Raising a lower bound for paired electrons, a few operators at a time: 8 electrons in 8 orbitals of propynal with its C2–C3 bond stretched to 2.50 Å

Propynal (C₃H₂O, SMILES C#CC=O, with its heavy atoms numbered from the left), with its C2–C3 bond stretched from 1.43 to 2.50 Å. It lies in the xy plane. Bond lengths in Å: C1–C2, C3–O 1.20; C1–H5 1.05. We keep 8 electrons in 8 localized RHF/6-31G orbitals, and freeze the other 20. Filled in the mean field: 1 = σ(C1–H5), 2 = σ(C2–C3), 3 = πz(C1–C2), 4 = π(C1–C2). Empty: 5 = σ*(C2–C3–O), 6 = πz*(C1–C2), 7 = π*(C1–C2), 8 = σ*(C1–H5).

We keep only the states in which every orbital is empty or holds a pair (seniority zero), so that each orbital is a pseudospin. Let b_p remove the pair from orbital p, and n_p = b_p†b_p. Operators on different orbitals commute, b_p b_p = 0 and b_p b_p† = 1 − n_p. Then H = Σ ε_p n_p + Σ_(p<q) [V_pq n_p n_q + K_pq (b_p†b_q + b_q†b_p)], where ε is the energy of a pair, V the repulsion of two pairs and K the exchange integral. It is defined by these rounded values, in millihartree, and any others are zero.
ε1 = −5855, ε2 = −4738, ε3 = −5656, ε4 = −5658, ε5 = −3396, ε6 = −5130, ε7 = −5130, ε8 = −3857
V12 = 767, V13 = 1474, V14 = 1477, V15 = 639, V16 = 1552, V17 = 1551, V18 = 2337, V23 = 1260, V24 = 1259, V25 = 1436, V26 = 1362, V27 = 1364, V28 = 747, V34 = 1698, V35 = 1003, V36 = 1650, V37 = 1759, V38 = 1445, V45 = 1002, V46 = 1760, V47 = 1651, V48 = 1448, V56 = 1076, V57 = 1077, V58 = 625, V67 = 1860, V68 = 1524, V78 = 1523
K12 = 1, K13 = 23, K14 = 23, K15 = 2, K16 = 34, K17 = 34, K18 = 160, K23 = 20, K24 = 20, K25 = 136, K26 = 33, K27 = 33, K28 = 1, K34 = 19, K35 = 8, K36 = 140, K37 = 14, K38 = 14, K45 = 8, K46 = 14, K47 = 140, K48 = 14, K56 = 15, K57 = 15, K58 = 1, K67 = 20, K68 = 22, K78 = 22

E₀ is the lowest energy of this H for 4 pairs. Leaving out states can only raise the energy, so a lower bound for this H is not one for the whole active space. ⟨H⟩ is linear in the moments, the expectation values of normal-ordered products. As H is real, we can take the state to be real, so that a product and its adjoint have the same moment. Minimizing ⟨H⟩ over all values of the moments that meet a chosen set of necessary conditions is a semidefinite program, and gives a lower bound (the moment or sum-of-squares hierarchy, or bootstrap).

The conditions that we impose are:
- Products of occupations have the moments of some probability distribution over determinants with 4 pairs. Any other moment has the box bounds ±0.5.
- The square O†O has ⟨O†O⟩ ≥ 0 for every real combination O of the operators in a chosen basis, so that their moment matrix ⟨A†B⟩ is positive semidefinite. The basis can hold products of b, b† and n on up to two orbitals. The matrix has a block for each change in the number of pairs: b (with nb), b† (with nb†), b†b (with 1, n and nn), bb and b†b†. A moment enters the program when it first appears in H or in a condition, so a larger basis can bring new unknowns. So we test a candidate on the known part of its matrix, leaving out the operators whose products with it are new moments.

This H is small enough to diagonalize, so we do that first. To make a trial state, we take the main kets of the exact lowest state, and optimize and round their amplitudes. This trial state, which we don't normalize, gives an upper bound. Its kets list the orbitals that hold a pair.
ψ = 100|1 2 3 4⟩ − 19|1 3 4 5⟩ − 18|1 2 4 6⟩ − 18|1 2 3 7⟩ − 8|2 3 4 8⟩ + 3|1 4 5 6⟩ + 3|1 3 5 7⟩ + 3|1 2 6 7⟩ − 2|1 3 4 6⟩ − 2|1 3 4 7⟩ + 2|3 4 5 8⟩ + |2 4 6 8⟩ + |2 3 7 8⟩
Its energy is U ≈ −14060.776, and its correlation energy, counted from its first ket, is 89. The orbitals hold 1.99, 1.93, 1.94, 1.94, 0.07, 0.06, 0.06 and 0.01 electrons. By the gap we mean U minus the lower bound, and by a gain or loss a rise or fall of the lower bound. We also use E₀ to judge our progress and decide when to stop.

We start with an empty basis. The bound is then −14958.

At each step we look for single operators or small groups that would rule out the current minimizer, and shortlist them, mainly by cheap estimates that use ψ. We try each candidate by solving again, and keep the one that raises the bound most per operator. Those that we show or work through are picked afterwards: the winner, and a sample that favours large gains and violations. Choices are made before rounding, and ties or very near ties are broken arbitrarily. Gains, losses and computed bounds follow from the rounded gaps, so a very small gain or loss shows as zero. Moments, matrix entries, weights and other diagnostics are each rounded from unrounded values, so they can disagree in the last digits, or show as zero when small. Numbers are computed in floating point unless they are called proved. Proved bounds are rounded outwards, and the windows between them come from the printed numbers, as do percentages. By the minimizer we mean the optimal moments, taken near their analytic centre if they aren't unique.

The dual solution is a certificate: it writes ⟨H⟩ as the bound plus nonnegative terms, such as weighted squares. A term's slack is its value in ψ, so the slacks add up to the gap and show where the bound, or ψ, falls short. In a tight certificate, an operator's square can therefore have a large weight only if the operator nearly annihilates ψ. A certificate's split into squares isn't unique, so squares that we quote in different places can come from different splits.

Step 1. The gap is 897. We try 12 candidates, and show 11.
Terms with most slack, taking at most one from each block: 320(0.5 + ⟨b1†b8⟩) has 135; 280(0.5 + ⟨b3†b6⟩) has 92.
(a) The minimizer has ⟨b1†b8⟩ = −0.5 (−0.08 in ψ; coefficient 320 in ⟨H⟩, counting every term with this moment), ⟨n1⟩ = 1, ⟨n8⟩ = 0 and ⟨n1n8⟩ = 0. For O = b1†b8 + 0.4 n1,
⟨O†O⟩ = [⟨n8⟩ − ⟨n1n8⟩] + 0.16⟨n1⟩ + 0.8⟨b1†b8⟩ = 0.00 + 0.16 − 0.40 = −0.24, against 0.10 in ψ.
Adding n1 and b1†b8 would constrain ⟨b1†b8⟩, whose box-bound term has slack 135. They gain 147.
(b) For O = b8 + 0.4 b1,
⟨O†O⟩ = ⟨n8⟩ + 0.16⟨n1⟩ + 0.8⟨b1†b8⟩ = 0.00 + 0.16 − 0.40 = −0.24, against 0.10 in ψ.
Adding b1 and b8 would constrain ⟨b1†b8⟩, whose box-bound term has slack 135. They gain 146.
(c) The minimizer has ⟨b2†b3⟩ = −0.5 (0.00 in ψ; coefficient 40 in ⟨H⟩), ⟨b1†b2⟩ = −0.5 (0.00 in ψ; coefficient 2 in ⟨H⟩), ⟨b1†b3⟩ = −0.5 (0.00 in ψ; coefficient 46 in ⟨H⟩), ⟨n2⟩ = 1 and ⟨n3⟩ = 1. For O = b1† + b2† + b3†,
⟨O†O⟩ = [1 − ⟨n1⟩] + [1 − ⟨n2⟩] + [1 − ⟨n3⟩] + 2⟨b1†b2⟩ + 2⟨b1†b3⟩ + 2⟨b2†b3⟩ = 0.00 + 0.00 + 0.00 − 1.00 − 1.00 − 1.00 = −3.00, against 0.08 in ψ.
Adding b1†, b2† and b3† would constrain ⟨b1†b3⟩, ⟨b2†b3⟩ and ⟨b1†b2⟩, whose box-bound terms have slack 23 + 20 + 1 = 44. They gain 44.
Gains from other candidates: the constant and b1†b8 → 146; b8†b1 and n8 → 146; b6, b7 and b8 → 64; b1†, b2† and b4† → 44; b1†, b3† and b4† → 65; b1† and b8† → 145; b8† and n8b1† → 147; n1b8† and n8b1† → 147.
We keep n1 and b1†b8. To see why b1†b8 and n1 go together, note that b1†b8|2 3 4 8⟩ = n1|1 2 3 4⟩. These kets have amplitudes −8 and 100 in ψ, so they cancel in b1†b8 + 0.08 n1. Its square averages to 0.000076 in ψ, against 0.0063 for b1†b8 alone. The new certificate has n1 in the square of b1†b8 + 0.08 n1, with weight 1933, and its cross terms with n1 supply all of the coefficient 320 of ⟨b1†b8⟩ in ⟨H⟩.

Step 2. The gap is 750. We try 14 candidates, and show 12.
(a) The minimizer has ⟨b1†b3⟩ = −0.5 (0.00 in ψ; coefficient 46 in ⟨H⟩), ⟨b1†b4⟩ = −0.5 (0.00 in ψ; coefficient 46 in ⟨H⟩), ⟨b3†b4⟩ = −0.5 (0.00 in ψ; coefficient 38 in ⟨H⟩), ⟨n1⟩ = 0.99, ⟨n3⟩ = 1 and ⟨n4⟩ = 1. For O = b1† + b3† + b4†,
⟨O†O⟩ = [1 − ⟨n1⟩] + [1 − ⟨n3⟩] + [1 − ⟨n4⟩] + 2⟨b1†b3⟩ + 2⟨b1†b4⟩ + 2⟨b3†b4⟩ = 0.01 + 0.00 + 0.00 − 1.00 − 1.00 − 1.00 = −2.99, against 0.07 in ψ.
Adding b1†, b3† and b4† would constrain ⟨b1†b3⟩, ⟨b1†b4⟩ and ⟨b3†b4⟩, whose box-bound terms have slack 23 + 23 + 19 = 65. They gain 65.
(b) The minimizer has ⟨b3†b6⟩ = −0.5 (−0.17 in ψ; coefficient 280 in ⟨H⟩), ⟨n6⟩ = 0 and ⟨n3n6⟩ = 0. For O = b3†b6 + 0.4 n3,
⟨O†O⟩ = [⟨n6⟩ − ⟨n3n6⟩] + 0.16⟨n3⟩ + 0.8⟨b3†b6⟩ = 0.00 + 0.16 − 0.40 = −0.24, against 0.048 in ψ.
Adding n3 and b3†b6 would bring in the new moments ⟨n1b3†b6⟩, ⟨n3b1†b8⟩ and ⟨b1†b6†b3b8⟩, and constrain ⟨b3†b6⟩, whose box-bound term has slack 92. They gain 115, though neither helps alone.
(c) For O = n6b3† + 0.4 b6†,
⟨O†O⟩ = [⟨n6⟩ − ⟨n3n6⟩] + 0.16[1 − ⟨n6⟩] + 0.8⟨b3†b6⟩ = 0.00 + 0.16 − 0.40 = −0.24, against 0.048 in ψ.
Adding b6† and n6b3† would constrain ⟨b3†b6⟩, whose box-bound term has slack 92. They gain 115.
Gains from other candidates: b1†b2 → 0; b1†b5 → 2; b1†b6 → 32; b1†b7 → 32; b4 and b7 → 110; b6, b7 and b8 → 64; b7† and n7b4† → 115; n3b6† and n6b3† → 115; n4b7† and n7b4† → 115.
We keep n3 and b3†b6. Note that b3†b6|1 2 4 6⟩ = n3|1 2 3 4⟩. These kets have amplitudes −18 and 100 in ψ, so they cancel in b3†b6 + 0.18 n3. Its square averages to 0.00010 in ψ, against 0.031 for b3†b6 alone. The new certificate has n3 in the square of b3†b6 + 0.18 n3, with weight 793, and its cross terms with n3 supply all of the coefficient 280 of ⟨b3†b6⟩ in ⟨H⟩.

Step 3. The gap is 635. We try 19 candidates, and show 8.
Terms with most slack: 280(0.5 + ⟨b4†b7⟩) has 92; 272(0.5 + ⟨b2†b5⟩) has 86.
(a) The minimizer has ⟨b4†b7⟩ = −0.5 (−0.17 in ψ; coefficient 280 in ⟨H⟩), ⟨n4⟩ = 1, ⟨n7⟩ = 0 and ⟨n4n7⟩ = 0. For O = b4†b7 + 0.4 n4,
⟨O†O⟩ = [⟨n7⟩ − ⟨n4n7⟩] + 0.16⟨n4⟩ + 0.8⟨b4†b7⟩ = 0.00 + 0.16 − 0.40 = −0.24, against 0.048 in ψ.
Adding n4 and b4†b7 would bring in 6 new moments, and constrain ⟨b4†b7⟩, whose box-bound term has slack 92. They gain 115, though neither helps alone.
(b) For O = n7b4† + 0.4 b7†,
⟨O†O⟩ = [⟨n7⟩ − ⟨n4n7⟩] + 0.16[1 − ⟨n7⟩] + 0.8⟨b4†b7⟩ = 0.00 + 0.16 − 0.40 = −0.24, against 0.048 in ψ.
Adding b7† and n7b4† would constrain ⟨b4†b7⟩, whose box-bound term has slack 92. They gain 115.
Gains from other candidates: b1†b3 → 22; b1†b5 → 2; b3†b1 → 22; b4 and b7 → 111; b1†, b4† and b7† → 162; b2†, b4† and b7† → 162.
We keep n4 and b4†b7. Note that b4†b7|1 2 3 7⟩ = n4|1 2 3 4⟩. These kets have amplitudes −18 and 100 in ψ, so they cancel in b4†b7 + 0.18 n4. Its square averages to 0.00010 in ψ, against 0.031 for b4†b7 alone. The new certificate has n4 in the square of b4†b7 + 0.18 n4, with weight 793, and its cross terms with n4 supply all of the coefficient 280 of ⟨b4†b7⟩ in ⟨H⟩.

Step 4. The gap is 520. We try 24 candidates, and show 11.
(a) The minimizer has ⟨b1†b6⟩ = −0.5 (0.00 in ψ; coefficient 68 in ⟨H⟩), ⟨n1⟩ = 0.99, ⟨n6⟩ = 0.03 and ⟨n1n6⟩ = 0.03. For O = b1†b6 + 0.4 n1,
⟨O†O⟩ = [⟨n6⟩ − ⟨n1n6⟩] + 0.16⟨n1⟩ + 0.8⟨b1†b6⟩ = 0.00 + 0.16 − 0.40 = −0.24, against 0.16 in ψ.
Adding b1†b6 would bring in 5 new moments, and constrain ⟨b1†b6⟩ and ⟨b6†b8⟩, whose box-bound terms have slack 34 + 22 = 56. It gains 28.
(b) The minimizer has ⟨b2†b5⟩ = −0.5 (−0.18 in ψ; coefficient 272 in ⟨H⟩), ⟨n2⟩ = 1, ⟨n5⟩ = 0 and ⟨n2n5⟩ = 0. For O = b2†b5 + 0.4 n2,
⟨O†O⟩ = [⟨n5⟩ − ⟨n2n5⟩] + 0.16⟨n2⟩ + 0.8⟨b2†b5⟩ = 0.00 + 0.16 − 0.40 = −0.24, against 0.043 in ψ.
Adding n2 and b2†b5 would bring in 9 new moments, and constrain ⟨b2†b5⟩, whose box-bound term has slack 86. They gain 110, though neither helps alone.
Gains from other candidates: b1†b3 → 22; b1†b4 → 22; b1†b7 → 28; b4†b1 → 22; b4†b5 → 8; b4†b6 → 12; b2 and b5 → 110; b2, b5 and b7 → 146; n2b5† and n5b2† → 110.
We keep n2 and b2†b5. Note that b2†b5|1 3 4 5⟩ = n2|1 2 3 4⟩. These kets have amplitudes −19 and 100 in ψ, so they cancel in b2†b5 + 0.19 n2. Its square averages to 0.00009 in ψ, against 0.034 for b2†b5 alone. The new certificate has n2 in the square of b2†b5 + 0.19 n2, with weight 698, and its cross terms with n2 supply all of the coefficient 272 of ⟨b2†b5⟩ in ⟨H⟩.

In tables, O combines the new operators, and perhaps some already in the basis, so that its square has a negative average at the minimizer.

Step 5. The gap is 410. We try 31 candidates, and show 6.
Terms with most slack: 68(0.5 + ⟨b1†b6⟩) has 34; 68(0.5 + ⟨b1†b7⟩) has 34; 66(0.5 + ⟨b2†b6⟩) has 32.
The off-diagonal moments that lower the minimizer's energy most, relative to ψ, are ⟨b1†b6⟩ = −0.5 (0.00 in ψ; coefficient 68 in ⟨H⟩), ⟨b1†b7⟩ = −0.5 (0.00 in ψ; coefficient 68 in ⟨H⟩), ⟨b2†b6⟩ = −0.5 (−0.02 in ψ; coefficient 66 in ⟨H⟩) and ⟨b2†b7⟩ = −0.5 (−0.02 in ψ; coefficient 66 in ⟨H⟩).
The minimizer has ⟨b2†b4⟩ = −0.5 (0.00 in ψ; coefficient 40 in ⟨H⟩), ⟨n2⟩ = 0.96, ⟨n4⟩ = 0.97 and ⟨n2n4⟩ = 0.96. For O = b2†b4 + 0.8 n2 − 0.5 n4,
⟨O†O⟩ = [⟨n4⟩ − ⟨n2n4⟩] + 0.64⟨n2⟩ + 0.25⟨n4⟩ + 1.6⟨b2†b4⟩ − 0.8⟨n2n4⟩ = 0.01 + 0.61 + 0.24 − 0.80 − 0.77 = −0.71, against 0.15 in ψ.
Adding b2†b4 would bring in 5 new moments, and constrain ⟨b2†b4⟩ and ⟨b4†b5⟩, whose box-bound terms have slack 20 + 8 = 28. It gains 18.
Other candidates:
add | O | ⟨O†O⟩ | in ψ | gain
b1†b4 | b1†b4 + 0.7 n1 − 0.5 n4 | −0.64 | 0.061 | 22
b1†b7 | b1†b7 + 0.4 n1 | −0.24 | 0.16 | 28
b3†b2 | b3†b2 + 0.8 n3 − 0.5 n2 | −0.67 | 0.15 | 18
b4†b2 | b4†b2 + 0.4 n4 | −0.24 | 0.19 | 18
b1†, b3†, b4† | b1† + b3† + b4† | −2.9 | 0.07 | 63
We keep b1†b7.

Step 6. The gap is 382. We try 31 candidates, and show 13.
(a) The minimizer has ⟨b1†b4⟩ = −0.5 (0.00 in ψ; coefficient 46 in ⟨H⟩), ⟨n1⟩ = 0.99, ⟨n4⟩ = 0.97 and ⟨n1n4⟩ = 0.97. For O = b1†b4 + 0.4 n1,
⟨O†O⟩ = [⟨n4⟩ − ⟨n1n4⟩] + 0.16⟨n1⟩ + 0.8⟨b1†b4⟩ = 0.00 + 0.16 − 0.40 = −0.24, against 0.17 in ψ.
Adding b1†b4 would bring in 5 new moments, and constrain ⟨b1†b4⟩ and ⟨b4†b8⟩, whose box-bound terms have slack 23 + 14 = 37. It gains 23.
(b) The minimizer has ⟨b1†b6⟩ = −0.5 (0.00 in ψ; coefficient 68 in ⟨H⟩), ⟨n6⟩ = 0.03 and ⟨n1n6⟩ = 0.03. For O = b1†b6 + 0.4 n1,
⟨O†O⟩ = [⟨n6⟩ − ⟨n1n6⟩] + 0.16⟨n1⟩ + 0.8⟨b1†b6⟩ = 0.00 + 0.16 − 0.40 = −0.24, against 0.16 in ψ.
Adding b1†b6 would bring in 8 new moments, and constrain ⟨b1†b6⟩, ⟨b6†b8⟩ and ⟨b6†b7⟩, whose box-bound terms have slack 34 + 22 + 20 = 76. It gains 28.
Gains from other candidates: b1†b3 → 22; b2†b7 → 22; b3†b7 → 11; b4†b1 → 23; b4†b2 → 19; b4†b5 → 6; b4†b8 → 11; b2, b6 and b7 → 63; b5, b6 and b7 → 48; b2†, n2b4† and n2b7† → 41; b1†b7† and b4†b7† → 24.
We keep b1†b6.

Step 7. The gap is 354. We try 31 candidates, and show 9.
(a) The minimizer has ⟨b2†b4⟩ = −0.5 (0.00 in ψ; coefficient 40 in ⟨H⟩), ⟨b2†b7⟩ = −0.5 (−0.02 in ψ; coefficient 66 in ⟨H⟩), ⟨n2⟩ = 0.96, ⟨n2n4⟩ = 0.96, ⟨n2n7⟩ = 0 and ⟨n2b4†b7⟩ = −0.17. For O = b2† + 0.9 n2b4† + 0.4 n2b7†,
⟨O†O⟩ = [1 − ⟨n2⟩] + 0.81[⟨n2⟩ − ⟨n2n4⟩] + 0.16[⟨n2⟩ − ⟨n2n7⟩] + 1.8⟨b2†b4⟩ + 0.8⟨b2†b7⟩ + 0.72⟨n2b4†b7⟩ = 0.04 + 0.00 + 0.15 − 0.90 − 0.40 − 0.12 = −1.23, against 0.08 in ψ.
Adding b2†, n2b4† and n2b7† would constrain ⟨b2†b7⟩ and ⟨b2†b4⟩, whose box-bound terms have slack 32 + 20 = 52. They gain 42.
(b) The minimizer has ⟨b1†b3⟩ = −0.5 (0.00 in ψ; coefficient 46 in ⟨H⟩), ⟨n1⟩ = 0.99, ⟨n3⟩ = 0.97 and ⟨n1n3⟩ = 0.97. For O = b1†b3 + 0.4 n1,
⟨O†O⟩ = [⟨n3⟩ − ⟨n1n3⟩] + 0.16⟨n1⟩ + 0.8⟨b1†b3⟩ = 0.00 + 0.16 − 0.40 = −0.24, against 0.17 in ψ.
Adding b1†b3 would bring in 6 new moments, and constrain ⟨b1†b3⟩, ⟨b3†b7⟩ and ⟨b3†b8⟩, whose box-bound terms have slack 23 + 14 + 14 = 51. It gains 23.
(c) The minimizer has ⟨n4⟩ = 0.97. For O = b4†b2 + 0.4 n4,
⟨O†O⟩ = [⟨n2⟩ − ⟨n2n4⟩] + 0.16⟨n4⟩ + 0.8⟨b2†b4⟩ = 0.00 + 0.16 − 0.40 = −0.24, against 0.19 in ψ.
Adding b4†b2 would bring in 7 new moments, and constrain ⟨b2†b7⟩ and ⟨b2†b4⟩, whose box-bound terms have slack 32 + 20 = 52. It gains 19.
Gains from other candidates: b2†b4 → 19; b2†b6 → 22; b3†b1 → 23; b4†b1 → 23; n1b6, n1b7 and n1b8 → 63; b1†b7† and b4†b7† → 24.
We keep b1†b3.

Step 8. The gap is 331. We try 31 candidates, and show 13.
(a) The minimizer has ⟨n1b7†b8⟩ = −0.5 (0.00 in ψ; coefficient 0 in ⟨H⟩), ⟨n1⟩ = 0.99, ⟨n8⟩ = 0.01 and ⟨n7n8⟩ = 0.01. For O = b7†b8 + 0.4 n1,
⟨O†O⟩ = [⟨n8⟩ − ⟨n7n8⟩] + 0.16⟨n1⟩ + 0.8⟨n1b7†b8⟩ = 0.00 + 0.16 − 0.40 = −0.24, against 0.17 in ψ.
Adding b7†b8 would bring in 8 new moments, and constrain ⟨n1b7†b8⟩, whose box-bound term has slack 22. It gains 22.
(b) The minimizer has ⟨n1b6†b8⟩ = −0.5 (0.00 in ψ; coefficient 0 in ⟨H⟩), ⟨n6⟩ = 0.03 and ⟨n6n8⟩ = 0.01. For O = b8†b6 + 0.4 n1,
⟨O†O⟩ = [⟨n6⟩ − ⟨n6n8⟩] + 0.16⟨n1⟩ + 0.8⟨n1b6†b8⟩ = 0.02 + 0.16 − 0.40 = −0.22, against 0.19 in ψ.
Adding b8†b6 would bring in 8 new moments, and constrain ⟨n1b6†b8⟩, whose box-bound term has slack 22. It gains 25.
Gains from other candidates: b1†b4 → 23; b2†b4 → 19; b2†b6 → 22; b2†b7 → 22; b3†b2 → 19; b4†b1 → 23; b4†b2 → 19; b8†b7 → 21; n1b6, n1b7 and n1b8 → 63; b2†, n2b4† and n2b7† → 42; b1b6, b1b7 and b1b8 → 63.
We keep b8†b6. The new certificate has b8†b6 in the square of b1†b3 − 0.8 b1†b8 − 0.63 b8†b6 − 0.09 n1, with weight 393.

Step 9. The gap is 306. We try 31 candidates, and show 13.
Terms with most slack: 66(0.5 + ⟨b2†b6⟩) has 32; 66(0.5 + ⟨b2†b7⟩) has 32; 46(0.5 + ⟨b1†b4⟩) has 23.
(a) The minimizer has ⟨b6†b7⟩ = −0.50 (0.00 in ψ; coefficient 40 in ⟨H⟩), ⟨b2†b6⟩ = −0.5 (−0.02 in ψ; coefficient 66 in ⟨H⟩), ⟨b2†b7⟩ = −0.5 (−0.02 in ψ; coefficient 66 in ⟨H⟩), ⟨n2⟩ = 0.96, ⟨n6⟩ = 0.03 and ⟨n7⟩ = 0.03. For O = b6 + b7 + 0.6 b2,
⟨O†O⟩ = ⟨n6⟩ + ⟨n7⟩ + 0.36⟨n2⟩ + 2⟨b6†b7⟩ + 1.2⟨b2†b6⟩ + 1.2⟨b2†b7⟩ = 0.03 + 0.03 + 0.35 − 1.00 − 0.60 − 0.60 = −1.79, against 0.37 in ψ.
Adding b2, b6 and b7 would constrain ⟨b2†b6⟩ and ⟨b2†b7⟩, whose box-bound terms have slack 32 + 32 = 64. They gain 62.
(b) The minimizer has ⟨n1b6†b7⟩ = −0.5 (0.00 in ψ; coefficient 0 in ⟨H⟩), ⟨n1⟩ = 0.99 and ⟨n6n7⟩ = 0.00. For O = b7†b6 + 0.4 n1,
⟨O†O⟩ = [⟨n6⟩ − ⟨n6n7⟩] + 0.16⟨n1⟩ + 0.8⟨n1b6†b7⟩ = 0.03 + 0.16 − 0.40 = −0.21, against 0.19 in ψ.
Adding b7†b6 would bring in 7 new moments, and constrain ⟨n1b6†b7⟩, whose box-bound term has slack 20. It gains 19.
(c) The minimizer has ⟨b1†b4⟩ = −0.5 (0.00 in ψ; coefficient 46 in ⟨H⟩), ⟨n4⟩ = 0.97 and ⟨n1n4⟩ = 0.97. For O = b1†b4 + 0.4 n1,
⟨O†O⟩ = [⟨n4⟩ − ⟨n1n4⟩] + 0.16⟨n1⟩ + 0.8⟨b1†b4⟩ = 0.00 + 0.16 − 0.40 = −0.24, against 0.17 in ψ.
Adding b1†b4 would bring in 8 new moments, and constrain ⟨b1†b4⟩, ⟨b3†b4⟩, ⟨b4†b6⟩ and ⟨b4†b8⟩, whose box-bound terms have slack 23 + 19 + 14 + 14 = 70. It gains 23.
Gains from other candidates: b2†b3 → 18; b2†b6 → 21; b4†b1 → 23; b4†b2 → 19; b4†b3 → 17; b7†b3 → 11; b8†b3 → 12; b8†b7 → 20; b2†, n2b4† and n2b7† → 41; b1b6, b1b7 and b1b8 → 42.
We keep b1†b4.

Step 10. The gap is 283.0. We try 31 candidates, and show 11.
(a) The minimizer has ⟨n1b7†b8⟩ = −0.5 (0.00 in ψ; coefficient 0 in ⟨H⟩), ⟨n1⟩ = 0.99, ⟨n8⟩ = 0.01 and ⟨n7n8⟩ = 0.01. For O = b7†b8 + 0.4 n1,
⟨O†O⟩ = [⟨n8⟩ − ⟨n7n8⟩] + 0.16⟨n1⟩ + 0.8⟨n1b7†b8⟩ = 0.00 + 0.16 − 0.40 = −0.24, against 0.17 in ψ.
Adding b7†b8 would bring in 9 new moments, and constrain ⟨n1b7†b8⟩, whose box-bound term has slack 22. It gains 21.9.
(b) The minimizer has ⟨n7⟩ = 0.03. For O = b8†b7 + 0.4 n1,
⟨O†O⟩ = [⟨n7⟩ − ⟨n7n8⟩] + 0.16⟨n1⟩ + 0.8⟨n1b7†b8⟩ = 0.02 + 0.16 − 0.40 = −0.22, against 0.19 in ψ.
Adding b8†b7 would bring in 10 new moments, and constrain ⟨n1b7†b8⟩, whose box-bound term has slack 22. It gains 22.4.
(c) The minimizer has ⟨b1†b2⟩ = −0.5 (0.00 in ψ; coefficient 2 in ⟨H⟩), ⟨n2⟩ = 0.96 and ⟨n1n2⟩ = 0.96. For O = b1†b2 + 0.7 n1 − 0.5 n2,
⟨O†O⟩ = [⟨n2⟩ − ⟨n1n2⟩] + 0.49⟨n1⟩ + 0.25⟨n2⟩ + 1.4⟨b1†b2⟩ − 0.7⟨n1n2⟩ = 0.00 + 0.49 + 0.24 − 0.70 − 0.67 = −0.64, against 0.063 in ψ.
Adding b1†b2 would bring in 10 new moments, and constrain ⟨b2†b6⟩, ⟨b2†b7⟩, ⟨b2†b3⟩, ⟨b2†b4⟩ and 2 more, whose box-bound terms have slack 32 + 32 + 20 + 20 + 2 = 106. It gains 1.0. The new minimizer satisfies this square mainly by moving ⟨b1†b2⟩ from −0.5 to 0.00.
Gains from other candidates: b2†b6 → 21.5; b2†b7 → 21.9; b3†b4 → 18.4; b4†b3 → 18.2; b4†b6 → 12.5; b2, b6 and b7 → 61.9; b2†, b7† and n2b4† → 41.1; b1b6, b1b7 and b1b8 → 42.0.
We keep b8†b7.

Step 11. The gap is 260.6. We try 31 candidates, and show 15.
(a) The minimizer has ⟨n1b3†b4⟩ = −0.5 (0.00 in ψ; coefficient 0 in ⟨H⟩), ⟨n1⟩ = 0.99, ⟨n4⟩ = 0.96, ⟨n1n4⟩ = 0.96 and ⟨n3n4⟩ = 0.93. For O = b3†b4 + 0.8 n1 − 0.6 n4,
⟨O†O⟩ = [⟨n4⟩ − ⟨n3n4⟩] + 0.64⟨n1⟩ + 0.36⟨n4⟩ + 1.6⟨n1b3†b4⟩ − 0.96⟨n1n4⟩ = 0.03 + 0.63 + 0.35 − 0.80 − 0.92 = −0.71, against 0.090 in ψ.
Adding b3†b4 would bring in 8 new moments, and constrain ⟨n1b3†b4⟩, whose box-bound term has slack 19. It gains 18.1.
(b) The minimizer has ⟨b2†b6⟩ = −0.5 (−0.02 in ψ; coefficient 66 in ⟨H⟩), ⟨n2⟩ = 0.96, ⟨n6⟩ = 0.04 and ⟨n2n6⟩ = 0.03. For O = b2†b6 + 0.4 n2,
⟨O†O⟩ = [⟨n6⟩ − ⟨n2n6⟩] + 0.16⟨n2⟩ + 0.8⟨b2†b6⟩ = 0.01 + 0.15 − 0.40 = −0.24, against 0.14 in ψ.
Adding b2†b6 would bring in 13 new moments, and constrain ⟨b2†b6⟩ and ⟨b5†b6⟩, whose box-bound terms have slack 32 + 15 = 47. It gains 21.3.
(c) The minimizer has ⟨n3⟩ = 0.96 and ⟨n1n3⟩ = 0.96. For O = b4†b3 + 0.8 n1 − 0.6 n3,
⟨O†O⟩ = [⟨n3⟩ − ⟨n3n4⟩] + 0.64⟨n1⟩ + 0.36⟨n3⟩ + 1.6⟨n1b3†b4⟩ − 0.96⟨n1n3⟩ = 0.03 + 0.63 + 0.35 − 0.80 − 0.92 = −0.71, against 0.090 in ψ.
Adding b4†b3 would bring in 8 new moments, and constrain ⟨n1b3†b4⟩, whose box-bound term has slack 19. It gains 18.1.
Gains from other candidates: b2†b1 → 1.0; b2†b4 → 18.2; b2†b7 → 21.3; b3†b2 → 18.6; b4†b2 → 18.7; b4†b6 → 9.3; b6†b7 → 18.1; b2, b6 and b7 → 59.0; b5, b6 and b7 → 46.7; b2†, b7† and n2b4† → 41.2; b2†, n2b4† and n2b7† → 41.6; b6b8 and b7b8 → 19.9.
We keep b2†b6.

Step 12. The gap is 239.3. We try 29 candidates, and show 8.
Off the diagonal, the energy is lowered most by ⟨b2†b7⟩ = −0.5 (−0.02 in ψ; coefficient 66 in ⟨H⟩), ⟨b2†b3⟩ = −0.5 (0.00 in ψ; coefficient 40 in ⟨H⟩), ⟨b2†b4⟩ = −0.5 (0.00 in ψ; coefficient 40 in ⟨H⟩) and ⟨b6†b7⟩ = −0.48 (0.00 in ψ; coefficient 40 in ⟨H⟩).
add | O | ⟨O†O⟩ | in ψ | gain
b2†b3 | b2†b3 + 0.4 n2 | −0.25 | 0.19 | 20.0
b2†b4 | b2†b4 + 0.8 n2 − 0.5 n4 | −0.64 | 0.15 | 18.2
b2†b7 | b2†b7 + 0.4 n2 | −0.25 | 0.14 | 21.8
b3†b4 | b3†b4 + 0.8 n1 − 0.6 n4 | −0.70 | 0.090 | 18.2
b4†b3 | b4†b3 + 0.8 n1 − 0.6 n3 | −0.70 | 0.090 | 18.1
b6†b7 | b6†b7 + 0.4 n1 | −0.19 | 0.19 | 18.1
b5, b6, b7 | b5 + b6 + b7 | −2.7 | 0.11 | 45.1
n8b6†, n8b7† | n8b6† + n8b7† | −1.0 | 0.01 | 19.9
We keep b2†b7.

Step 13. The gap is 217.5. We try 31 candidates, and show 9.
Terms with most slack: 40(0.5 + ⟨b2†b3⟩) has 20; 40(0.5 + ⟨b2†b4⟩) has 20; 40(0.5 + ⟨n2b6†b7⟩) has 20.
add | O | ⟨O†O⟩ | in ψ | gain
b2†b4 | b2†b4 + 0.4 n2 | −0.25 | 0.19 | 20.0
b3†b4 | b3†b4 + 0.8 n3 − 0.5 n4 | −0.71 | 0.14 | 18.8
b4†b3 | b4†b3 + 0.8 n4 − 0.5 n3 | −0.71 | 0.14 | 18.8
b4†b8 | b4†b8 + 0.4 n4 | −0.25 | 0.16 | 14.1
b7†b6 | b7†b6 + 0.4 n2 | −0.25 | 0.18 | 23.2
b6†b7 | b6†b7 + 0.4 n2 | −0.25 | 0.18 | 23.2
b8†b3 | n1 − 0.9 n3 + 0.5 b8†b3 | −0.21 | 0.29 | 9.9
n2b5, n2b6, n2b7 | n2b5 + n2b6 + n2b7 | −3.0 | 0.06 | 50.0
b2†b6†, b3†b6† | b2†b6† + b3†b6† | −1.1 | 0.03 | 21.7
We keep b7†b6.

Step 14. The gap is 194.3. We try 31 candidates, and show 7.
add | O | ⟨O†O⟩ | in ψ | gain
b2†b3 | b2†b3 + 0.8 n2 − 0.5 n3 | −0.70 | 0.15 | 20.7
b4†b2 | b4†b2 + 0.8 n4 − 0.5 n2 | −0.69 | 0.15 | 22.4
b4†b3 | b4†b3 + 0.8 n1 − 0.5 n3 | −0.67 | 0.14 | 19.9
b4†b5 | b4†b5 + 0.4 n4 | −0.22 | 0.16 | 5.3
n1n8 | n1n8 + 0.9 b8†b7 | −0.18 | 0.025 | 4.1
n2b5, n2b7 | n2b5 + n2b7 | −1.0 | 0.03 | 15.0
n2b3†, n3b2† | n2b3† + n3b2† | −1.0 | 0.07 | 19.5
We keep b4†b2.

Step 15. The gap is 171.9. We try 31 candidates, and show 6.
Off the diagonal, the energy is lowered most by ⟨b2†b3⟩ = −0.5 (0.00 in ψ; coefficient 40 in ⟨H⟩), ⟨b3†b4⟩ = −0.50 (0.00 in ψ; coefficient 38 in ⟨H⟩), ⟨b5†b7⟩ = −0.47 (0.00 in ψ; coefficient 30 in ⟨H⟩) and ⟨b5†b6⟩ = −0.47 (0.00 in ψ; coefficient 30 in ⟨H⟩).
add | O | ⟨O†O⟩ | in ψ | gain
b2†b3 | b2†b3 + 0.8 n2 − 0.5 n3 | −0.69 | 0.15 | 21.4
b3†b2 | b3†b2 + 0.8 n3 − 0.5 n2 | −0.69 | 0.15 | 19.6
b3†b4 | b3†b4 + 0.8 n1 − 0.6 n4 | −0.69 | 0.090 | 18.2
b5†b7 | b5†b7 + 0.4 n2 | −0.22 | 0.18 | 14.8
b6†b4 | n1 − 0.9 n4 + 0.5 b6†b4 | −0.22 | 0.28 | 10.2
b2†b6†, b3†b6† | b2†b6† + b3†b6† | −1.0 | 0.03 | 21.1
We keep b2†b3.

Steps 16 to 27, showing only what we keep:
step | gap | add | O | ⟨O†O⟩ | in ψ | gain
16 | 150.5 | b4†b3 | b4†b3 + 0.8 n1 − 0.6 n3 | −0.69 | 0.090 | 19.4
17 | 131.1 | b3†b7 | b3†b7 + 0.4 n4 | −0.25 | 0.16 | 16.1
18 | 115.0 | b5†b6 | b5†b6 + 0.4 n2 | −0.23 | 0.18 | 16.1
19 | 98.9 | b7†b5 | b7†b5 + 0.4 n2 | −0.24 | 0.19 | 19.1
20 | 79.8 | b4†b8 | b4†b8 + 0.4 n4 | −0.24 | 0.16 | 14.3
21 | 65.5 | b3†b8 | b3†b8 + 0.4 n4 | −0.24 | 0.16 | 13.5
22 | 52.0 | b4†b6 | b4†b6 + 0.4 n4 | −0.24 | 0.16 | 13.1
23 | 38.9 | b4†b5 | b4†b5 + 0.4 n4 | −0.24 | 0.16 | 8.9
24 | 30.0 | b5†b3 | n4 + 0.8 b2†b3 − 0.8 n3 + 0.6 b5†b3 | −0.38 | 0.28 | 8.6
25 | 21.38 | n6 | b3†b8 + 0.9 b1†b3 − 0.7 n6 − 0.3 n3 + 0.3 n4 | −0.018 | 0.013 | 5.42
26 | 15.96 | n4n7 | n4n7 − 0.7 b4†b2 + 0.7 b7†b5 | −0.037 | 0.0007 | 3.73
27 | 12.23 | b1†b5 | b1†b5 + 0.4 n1 | −0.24 | 0.16 | 1.96

With 31 operators added, the bound is −14071.05 and the gap is 10.27. We stop here to keep the program small.

Gains from completing one block: b†b → 8.76; b → 8.69; b† → 8.71; bb → 6.49; b†b† → 8.37.
Putting every allowed operator into the basis would leave a gap of 1.509.

To see which of the first 18 choices still matter, we take each out of the final basis in turn:
operators | gain when added | loss if removed now
n1, b1†b8 | 147 | 260.4
n3, b3†b6 | 115 | 128.6
n4, b4†b7 | 115 | 139.1
n2, b2†b5 | 110 | 112.5
b1†b7 | 28 | 31.9
b1†b6 | 28 | 32.8
b1†b3 | 23 | 29.7
b8†b6 | 25 | 24.0
b1†b4 | 23 | 27.3
b8†b7 | 22.4 | 25.2
b2†b6 | 21.3 | 31.9
b2†b7 | 21.8 | 31.8
b7†b6 | 23.2 | 22.2
b4†b2 | 22.4 | 28.3
b2†b3 | 21.4 | 27.0
b4†b3 | 19.4 | 22.4
b3†b7 | 16.1 | 14.34
b5†b6 | 16.1 | 17.60

The sum-of-squares certificate for the conditions that we chose, rounded to rational numbers and verified in exact arithmetic, proves E₀ ≥ −14071.05. These are some of its main squares:
weight | operator | slack
1094 | b1†b8 + 0.17 b4†b7 + 0.17 b3†b6 + 0.15 n1 + … | 0.4
488 | b4†b7 − 0.29 b1†b4 + 0.25 b2†b7 − 0.23 n4n7 + … | 0.2
487 | b3†b6 + 0.3 b1†b6 − 0.24 b1†b3 + 0.2 b2†b3 + … | 0.4
440 | b1†b3 − 0.38 b8†b6 − 0.36 n6 + 0.33 b3†b8 + … | 1.6
430 | n4n7 + 0.39 b1†b7 − 0.26 b4†b2 − 0.2 b4†b8 + … | 0.4
390 | b2†b5 + 0.3 n2 + 0.17 b5†b6 − 0.09 n3 + … | 0.4

With the trial state, we have proved −14071.05 ≤ E₀ ≤ −14060.77, a window of 10.28, or 12% of ψ's correlation energy. Our earlier diagonalization gave E₀ ≈ −14062.29, so the lower bound is off by 8.76 and the upper by 1.52.